Is there a gap in a qubit chain with the move 1011 ↔ 1110?

Each site of an infinite chain has the states |0⟩, |1⟩, and H = Σhᵢ, where hᵢ acts on 4 consecutive sites as P₁ + P₂, with orthogonal projectors on
P₁: 3|1011⟩ − 2|1110⟩
P₂: |1101⟩
Bound Δ, the infimum of the positive spectrum over all finite defects and domain walls between zero-energy states.

All bounds are rounded outwards (lower ones down, upper ones up). The percentage width comes from the printed bounds.

The moves conserve the count N(1). Up to period 3, the repeating patterns on which no term acts are 0, 1, 01 and 001.

Upper bounds. H maps a finite defect in such patterns only to other shapes and positions of it, and any positive level among these is at least Δ (z is the Bloch phase per step, tried at ±1). A search of hundreds of defects for low levels gave these examples:
- …111 0 111… only hops, in steps of 2. On it 13H = 26 − 6z − 6z⁻¹. At z = 1 this is 14/13.
- …000 1111 000… and …000 11011 000… form a closed class, which stays in place. On it 13H = [[4,−6], [−6,22]]. Here the lowest level is (13 − 3√13)/13 ≤ 0.1680.
- …000 11111 000…, …000 111011 000…, …000 101111 000…, …000 1011011 000… and …000 1110011 000… form a closed class, which stays in place. On it 13H = [[4,−6,0,0,0], [−6,26,−6,0,0], [0,−6,13,−6,0], [0,0,−6,31,−6], [0,0,0,−6,4]]. Here the lowest level is at most 0.161590.

On 5 sites, h₁+h₂ splits the strings on which it acts into connected classes:
01011 01110 (and 1 more with this spectrum): [[9,−6], [−6,4]]/13, eigenvalues 0, 1
01101 (and 1 more with this spectrum): 1
10111 11101: [[9,−6], [−6,17]]/13, characteristic polynomial 13x² − 26x + 9, eigenvalues (13 − 2√13)/13, (13 + 2√13)/13
11011 11110: [[22,−6], [−6,4]]/13, characteristic polynomial 13x² − 26x + 4, eigenvalues (13 − 3√13)/13, (13 + 3√13)/13

On 7 sites, h₁+h₂+h₃+h₄ has these lowest classes:
0010111 0011101: [[9,−6], [−6,17]]/13, characteristic polynomial 13x² − 26x + 9, eigenvalues (13 − 2√13)/13, (13 + 2√13)/13
0011011 0011110 (and 4 more with this spectrum): [[22,−6], [−6,4]]/13, characteristic polynomial 13x² − 26x + 4, eigenvalues (13 − 3√13)/13, (13 + 3√13)/13
0101011 0101110 0111010 (and 1 more with this spectrum): [[9,−6,0], [−6,13,−6], [0,−6,17]]/13, characteristic polynomial (x − 1)(169x² − 338x + 81), eigenvalues (13 − 2√22)/13, 1, (13 + 2√22)/13
0101111 0111011 0111110: [[9,−6,0], [−6,26,−6], [0,−6,4]]/13, characteristic polynomial 169x³ − 507x² + 302x − 36, eigenvalues 0.160, 0.593, 2.25
1011011 1011110 1110011 1110110 1111100: [[31,−6,−6,0,0], [−6,13,0,−6,0], [−6,0,4,0,0], [0,−6,0,26,−6], [0,0,0,−6,4]]/13, eigenvalues 0.162, 0.204, 0.771, 2.22, …
1101101 1111001: [[35,−6], [−6,4]]/13, characteristic polynomial 13x² − 39x + 8, eigenvalues (39 − √1105)/26, (39 + √1105)/26
1101111 1111011 1111110: [[22,−6,0], [−6,26,−6], [0,−6,4]]/13, characteristic polynomial 169x³ − 676x² + 692x − 104, eigenvalues 0.181, 1.42, 2.40

Lower bounds. Let εₘ be the least nonzero level of m consecutive terms with open ends. Terms more than 3 apart commute, so their products are ≥ 0, and ‖h‖ ≤ 1. Squaring the block and adding its translates, as Knabe did, then gives Δ ≥ (mεₘ − 3²)/(m − 3), which no length below makes positive. More flexibly, a semidefinite program makes Σᵢⱼhᵢhⱼ/(m − |i − j|) − γΣhᵢ/m + Y⊗1 − 1⊗Y ≥ 0 on the block, where Y acts on the excited states of m − 1 terms, within each class of strings that they connect. Over all translates Y cancels and only distant products are missing, so H² ≥ γH and Δ ≥ γ.
m | largest matrix | εₘ ≥ | in the class of | unknowns in Y | γ | seconds
4 | 5 | 0.1597 | 0101111 | 34 | fails (≈ −0.12) | 0.06
5 | 6 | 0.1597 | 00101111 | 95 | 0.0636 | 0.4
6 | 9 | 0.1597 | 000101111 | 248 | 0.161589 | 1
7 | 14 | 0.1597 | 0000101111 | – | not run | 0.1
8 | 19 | 0.1597 | 00000101111 | – | not run | 0.2
9 | 28 | 0.1597 | 000000101111 | – | not run | 0.5

What mattered at m = 6. Each version of that inequality is limited by a worst block state (uncertified), whose products at distance 0, 1, … add up to about the best γ, in units of its energy. With Y = 0 it has 20, 20, 30, 13, 13, 4% of its energy on successive terms (averaged over degenerate states), whereas Y forces equal shares.
version | % of its energy in the leading parts of h | products by distance | γ
Y = 0 | P₁: 73, P₂: 27 | 1.000, 0.352, −1.005, −0.817, ≈0, ≈0 | none
no products beyond distance 3 | P₁: 78, P₂: 22 | 1.000, −0.230, −0.655, −0.127 | none
full | P₂: 54, P₁: 46 | 1.000, −0.737, −0.115, 0.014, ≈0, ≈0 | 0.161589

So 0.161589 ≤ Δ ≤ 0.161590, a width of under 0.001% of the upper bound.